⁵²Ca in the f7/2–p3/2–p1/2–f5/2 shell model with a Gaussian force, spin 2

⁵²Ca is modelled as twelve neutrons outside an inert ⁴⁰Ca core, in the finite basis of the orbits 0f7/2, 1p3/2, 1p1/2 and 0f5/2 at ε = 0, 2.1, 4 and 6.5 MeV. They interact only through the force v exp(−r₁₂²/b²), for oscillator orbitals of length b, with v = −24 MeV in spin singlets and −6 MeV in triplets. Bound E, the lowest of the 1,390 levels with spin I = 2.

Bounds are rounded outwards (lower ones down, upper ones up). Gaps come from the printed numbers, and each set of other percentages is rounded to sum to 100%, counting any unlisted rest.

Some diagonal elements of the interaction V, in MeV:
f7/2–f7/2, J = 0, 2, 4, 6: −1.77, −0.86, −0.46, −0.36
f7/2–p3/2, J = 2…5: −1.09, −0.33, −0.47, −0.22
f7/2–p1/2, J = 3, 4: −0.27, −0.63
p3/2–p3/2, J = 0, 2: −1.55, −0.61
p3/2–p1/2, J = 1, 2: −0.22, −1.01
p1/2–p1/2, J = 0: −0.88
Between J = 0 pairs in f7/2, p3/2, p1/2, f5/2, V ≈ [−1.77, −0.55, −0.35, −1.15; −0.55, −1.55, −0.94, −0.44; −0.35, −0.94, −0.88, −0.35; −1.15, −0.44, −0.35, −1.44].

Average over all determinants of (f7/2)⁸ (p3/2)⁴. Pair counts times means of the unrounded V are 28·(−0.531) for f7/2–f7/2, 32·(−0.449) for f7/2–p3/2 and 6·(−0.768) for p3/2–p3/2. With Σε = 8.4, this centroid, taken without regard to spin, is −25.44.

H is the sum over 66 pairs of V + (ε₁ + ε₂)/11, whose lowest eigenvalues are at least −2.959 (J = 0), −2.053 (J = 2), −1.428 (J = 4), −1.180 (J = 0) and −1.088 (J = 6). So E ≥ 66·(−2.959) ≥ −195.30. By Yang's bound one pair state holds at most 12·10/(2·20) = 3 pairs, so filling the multiplets gives E ≥ 3·(−2.959) + 15·(−2.053) + 27·(−1.428) + 3·(−1.180) + 18·(−1.088) ≥ −101.36.

Minimizing ⟨H⟩ over two-body density matrices that obey necessary conditions gives a lower bound. Coupled to good angular momentum, the matrix has 94 entries, with ⟨I²⟩ = 6 (which fixes the spin only on average). D, Q and G require ⟨O†O⟩ ≥ 0 for O = aa, a†a† and a†a, and T1 and T2 require ⟨O†O + OO†⟩ ≥ 0 for a†a†a† and a†a†a, in blocks labelled by the rank of O. Where a row's optimum clearly violates a block not yet imposed, one is named.
conditions | blocks, largest size | E ≥ | gap | violated eigenvalue | time
D | 7, 8 | −138.03 | 3349% | G(1): −7.6 | 30 ms
DQ | 14, 8 | −65.02 | 1195% | G(1): −3.0 | 60 ms
DG | 15, 13 | −26.26 | 52% | Q(0): −0.033 | 0.1 s
DQG | 22, 13 | −26.11 | 47% | T2(3/2): −0.020 | 0.1 s
+T1 | 31, 28 | −26.02 | 45% | T2(3/2): −0.014 | 0.4 s
+T2 | 41, 89 | −25.85 | 40% | – | 3 s
From above, diagonalization (10,795 states, 1 s) gives −24.50. So −25.85 ≤ E ≤ −24.50 MeV, with the lower bound from the +T2 row, whose own certificate isn't printed. Gaps to that upper bound are shares of 3.39 MeV, the depth of V's lowest eigenvalue.

In the trial state, the DQG certificate's squares make up its gap of 1.61 MeV (G 80%, Q 19%, D 1%). Of its 8 G blocks, these matter most. Listed, from unrounded values, are the lowest eigenvalue at the DQ optimum, the MeV lost if the block is dropped, its squares' value in the trial state, and the main transitions in its leading square.
block | eigenvalue | loss | value | transitions
(1) | −3.00 | 5.0 | 0.26 | 76% f5/2→f7/2, 9% p1/2→p3/2, 5% f7/2→f7/2
(2) | −2.82 | 0.43 | 0.55 | 78% f5/2→f7/2, 10% f5/2→p3/2, 5% p1/2→p3/2
(3) | −2.66 | 0.32 | 0.44 | 46% f7/2→f7/2, 13% p3/2→p3/2, 11% p3/2→f7/2
(4) | −1.98 | 0.053 | 0.03 | 68% f5/2→f7/2, 24% f5/2→p3/2, 6% p1/2→f7/2

The orbits' occupations (uncertified), and the number of pairs in the fullest J = 0 state:
optimum | f7/2 | p3/2 | p1/2 | f5/2 | pairs
DQ | 5.77 | 2.23 | 1.00 | 3.00 | 18.14
DQG | 7.82 | 3.79 | 0.25 | 0.14 | 1.09
+T1 | 7.83 | 3.78 | 0.23 | 0.16 | 1.10
+T2 | 7.83 | 3.78 | 0.25 | 0.14 | 1.08
diagonalization | 7.93 | 2.93 | 1.07 | 0.08 | 1.00

The lowest level of each of these spins, with the same H, has these two lower bounds and upper bound:
I | DQG | +T2 | E ≤
0 | −26.43 | −26.26 | −26.25
2 | −26.11 | −25.85 | −24.50
4 | −25.22 | −24.68 | −22.79
6 | −23.73 | −22.81 | −20.41
8 | −21.63 | −20.23 | −18.50
10 | −18.90 | −16.93 | −14.66
Above the I = 0 level, I = 2 lies at 0.40 to 1.76, I = 4 lies at 1.57 to 3.47 and I = 6 lies at 3.44 to 5.85 MeV, and I = 8 and 10 lie above it too. A mixture of the I = 0 and 10 trial states has the same ⟨I²⟩ as I = 2 and an energy of at most −25.61, so no further positivity condition could lift that spin's bound above that energy.